Testing a trial state with one node for a particle on the 3-sphere

A particle on the unit 3-sphere has H = −∇² + V with V = 6 cos²θ + cos⁴θ (ħ²/2m = 1), where θ is the angle from a pole. E₀ < E₁ < … are its levels among functions of θ alone. Here ∇²ψ = ψ″ + 2ψ′ cot θ, with weight sin²θ. With c = cos θ ∈ [−1, 1], V = c⁴ + 6c². The state ψ = c − 1/3 has as many nodes as the eigenfunction of E₁, and mean energy C. Prove or refute the claim E₁ ≤ C.

Bounds are rounded outwards (lower ones down, upper ones up), and C is rounded towards E₁. Gaps and percentages come from the rounded numbers as printed.

The variational principle covers the trial state only if it is orthogonal to the exact lowest state. Here ψ′ = −sin θ. Averaging over the normalized measure, ⟨cⁿ⁺²⟩/⟨cⁿ⟩ = (n + 1)/(n + 4) and odd moments vanish, so ⟨c²⟩ = 1/4, ⟨c⁴⟩ = 1/8 and ⟨c⁶⟩ = 5/64. Then
  norm = ⟨c² − 2c/3 + 1/9⟩ = 1/4 + 1/9 = 13/36
  kinetic = ⟨−c² + 1⟩ = −1/4 + 1 = 3/4
  potential = ⟨c⁶ − 2c⁵/3 + 55c⁴/9 − 4c³ + 2c²/3⟩ = 5/64 + 55/72 + 1/6 = 581/576
so C = (3/4 + 581/576)/(13/36) = 1013/208 < 4.88.

Let ξ = P exp(−∫W dθ) have one node in 0 < θ < π. States that vanish at ξ's node form a subspace of codimension one, on which Barta's argument works on each side, so E₁ ≥ inf U with U = Hξ/ξ = V + div W − W² + (2WP′ − ∇²P)/P and div W = W′ + 2W cot θ. W is chosen to cancel the pole, and primes mean d/dθ. Take P = c and W = −(7c/6) sin θ. Then
  2WP′ − ∇²P = 16c/3 − 7c³/3 = (16/3 − 7c²/3)c
  V + div W − W² = 85c⁴/36 − c²/36 + 7/6
  U = 85c⁴/36 − 85c²/36 + 13/2
  U − 851/144 = 85c⁴/36 − 85c²/36 + 85/144 = (85/36)(c² − 1/2)² ≥ 0
so E₁ ≥ 851/144 > 5.90. That exceeds C, so the claim is false.

A second Ritz value is always an upper bound. Take φ = 1 and the orthogonal χ = c. Matrix elements are taken as (g, Hh) = ∫(g′h′ + Vgh). Averaging over the normalized measure, ⟨cⁿ⁺²⟩/⟨cⁿ⟩ = (n + 1)/(n + 4) and odd moments vanish, so ⟨c²⟩ = 1/4, ⟨c⁴⟩ = 1/8 and ⟨c⁶⟩ = 5/64. Then
  (φ, Hφ) = ⟨c⁴ + 6c²⟩ = 1/8 + 3/2 = 13/8
  (φ, Hχ) = ⟨c⁵ + 6c³⟩ = 0
  (χ, Hχ) = ⟨c⁶ + 6c⁴ − c² + 1⟩ = 5/64 + 3/4 − 1/4 + 1 = 101/64
  ‖χ‖² = ⟨c²⟩ = 1/4
The Ritz values solve (E − 13/8)(E − 101/16) = 0, so E₀ ≤ 13/8 < 1.63 and E₁ ≤ 101/16 < 6.32.

So 5.90 ≤ E₁ ≤ 6.32, a gap of 8.9% of the spacing E₁ − E₀ (4.72). Numerically (uncertified) E₁ ≈ 6.063. On the same scale the lower bound misses it by 3.5%, and the upper by 5.4%.